Eight spin-polarized electrons on Haldane's sphere at 2l = 14 with V₁ repulsion

N = 8 spin-polarized electrons share the 15 orbitals of one Landau level on a sphere, a finite shell with l = 7. That is the value 2l = 2 N − 2 of the composite-fermion liquid ν = 1/2 state. With n_m the number of pairs of angular momentum 2l − m (m odd), and Haldane's pseudopotentials V_m as coefficients,
H = n₁.
Bound the ground-state energy E.

Bounds are rounded outwards (lower ones down, upper ones up), and the certificate's constant down. Gaps come from the printed numbers, and the shares of the excess are rounded to sum to 100%.

The 7 numbers n_m ≥ 0 sum to 28. Spread evenly over the pair states they give 7.20, the mean energy of all 6,435 states. The occupations 011110000011110 of the L_z orbitals give E ≤ 4.99. An unrestricted determinant (60 ms) gives E ≤ 4.76. The best vector in 289 occupation states (10 ms) gives E ≤ 3.68. Gaps to the best upper bound are given as shares of the 3.52 gained below that mean.

Minimizing ⟨H⟩ over mean n_m, under conditions that every state obeys, bounds E from below. The rank-k density multipole has the square G_k = 8 + 2 Σ R_k(m) n_m ≥ 0, where the 6j symbol in R_k(m) = 15(−1)^m{7 7 14−m; 7 7 k} makes it a polynomial in x = (14 − m)(15 − m)/112 − 1: R₁ = x, R₂ = (336 x² + 3 x − 112)/221. The seven holes form h_m = n_m − (1/15) w_m ≥ 0 pairs in a channel of w_m states, so n₁ ≥ 9/5, n₃ ≥ 23/15, n₅ ≥ 19/15 and so on.
The G_k with k ≤ 2 leave the bound at the trivial 0.
With G₁, …, G₃ alone, the minimum 1.23 has n₁ ≈ 1.2397, n₃ ≈ 16.38, n₉ ≈ 9.73 and n₁₁ ≈ 0.650, where R₃ ≈ −0.319, −0.284, 0.136, −0.429 and G₁ = G₂ = G₃ = 0. Dually, with rounded multipliers, every V_m ≥ 0.3940 + 1.0261 R₁ + 1.0090 R₂ + 0.4138 R₃, and Σ R_k n_m ≥ −4, so E ≥ 28·0.3940 − 4·2.4489 ≥ 1.23.
With G₁, …, G₈ alone, the minimum 1.60 has n₁ ≈ 1.60, n₃ ≈ 14.76, n₅ ≈ 2.07, n₇ ≈ 0.697, n₉ ≈ 6.43 and n₁₁ ≈ 2.43, where R₈ ≈ −0.057, −0.371, 0.235, −0.261, 0.358, −0.425 and G₁ = G₂ = G₃ = G₇ = G₈ = 0. Dually, again with rounded multipliers, every V_m ≥ 0.4426 + 1.0542 R₁ + 0.9378 R₂ + 0.5217 R₃ + 0.1719 R₇ + 0.0123 R₈, so E ≥ 28·0.4426 − 4·2.6979 ≥ 1.60.
With G₁, …, G₁₀ alone, the minimum 1.97 has n₁ ≈ 1.979, n₃ ≈ 13.23, n₅ ≈ 3.43, n₇ ≈ 2.62, n₉ ≈ 3.33, n₁₁ ≈ 1.92 and n₁₃ ≈ 1.49, where R₉ ≈ −0.018, −0.252, −0.177, 0.264, −0.283, 0.266, −0.196 and G₁ = G₂ = G₃ = G₇ = G₈ = G₉ = 0.
Each row gives the bound, and the multipole that its minimum violates most, both from unrounded n_m.
conditions | E ≥ | gap | worst multipole | time
G_k, k ≤ 2 | 0.00 | 105% | G₃ = −10 | <1 ms
G_k, k ≤ 3 | 1.23 | 70% | G₉ = −5.4 | <1 ms
G_k, k ≤ 4 | 1.23 | 70% | G₉ = −5.4 | <1 ms
G_k, k ≤ 5 | 1.23 | 70% | G₉ = −5.4 | <1 ms
G_k, k ≤ 6 | 1.23 | 70% | G₉ = −5.4 | <1 ms
G_k, k ≤ 8 | 1.60 | 59% | G₉ = −2.2 | <1 ms
G_k, k ≤ 10 | 1.97 | 49% | all ≥ 0 | <1 ms
all G_k, holes | 1.97 | 49% | all ≥ 0 | 1 ms

A rounded certificate for the full linear program subtracts
0.475 G₁ + 0.375 G₂ + 0.129 G₃ + 0.02 G₇ + 0.135 G₈ + 0.172 G₉
from H, leaving the constant −10.4480 and pair energies ≥ 0.4427. So E ≥ 28·0.4427 − 10.4480 ≥ 1.94. The best trial state's excess of 1.74 over that sits, by unrounded values, in G₂ (29%), G₃ (26%), G₉ (20%), G₈ (16%) and G₇ (4%), with the other 5% in smaller terms. The unrounded certificate, which isn't printed, proves the stronger 1.97.

For cubic O, O†O + OO† has no three-body part, so it constrains the n_m too. Its positivity for O = a†a†a† (T1: 17 blocks up to 3×3, 30 ms) gives 2.84 (gap 24%). Adding O = a†a†a (T2: 21 blocks up to 7×7, 80 ms) gives 3.29 (gap 11%). In all, 3.29 ≤ E ≤ 3.68, with the lower bound from the run with T2, whose own certificate isn't printed.

The mean n_m at each optimum, and the structure factor from all the unrounded n_m (uncertified):
m | x | spread evenly | linear program | + T1, T2 | best trial
1 | 0.63 | 7.20 | 1.98 | 3.29 | 3.67
3 | 0.18 | 6.13 | 13.23 | 10.28 | 9.61
5 | −0.20 | 5.07 | 3.43 | 4.82 | 4.81
7 | −0.50 | 4.00 | 2.62 | 3.00 | 3.40
9 | −0.73 | 2.93 | 3.33 | 3.28 | 3.49
11 | −0.89 | 1.87 | 1.92 | 2.44 | 2.25
13 | −0.98 | 0.80 | 1.49 | 0.89 | 0.77
G_k/8 for k = 1, …, 12, linear program: 0, 0, 0, 1.62, 1.78, 0.98, 0, 0, 0, 0.39, 0.71, 0.57.
+ T1, T2: 0.00, 0.14, 0.32, 1.26, 1.38, 0.69, 0.39, 0.20, 0.21, 0.36, 0.55, 0.63.
Best trial: 0.01, 0.17, 0.44, 1.10, 1.30, 0.68, 0.40, 0.26, 0.26, 0.39, 0.55, 0.57.

With the same H and other fluxes:
2l | E ≥ | E ≤
12 | 5.30 | 5.31
13 | 4.10 | 4.61
14 | 3.29 | 3.68
15 | 2.54 | 2.96
The cusp E(13) + E(15) − 2E(14) lies between −0.72 and 0.99, which leaves its sign open.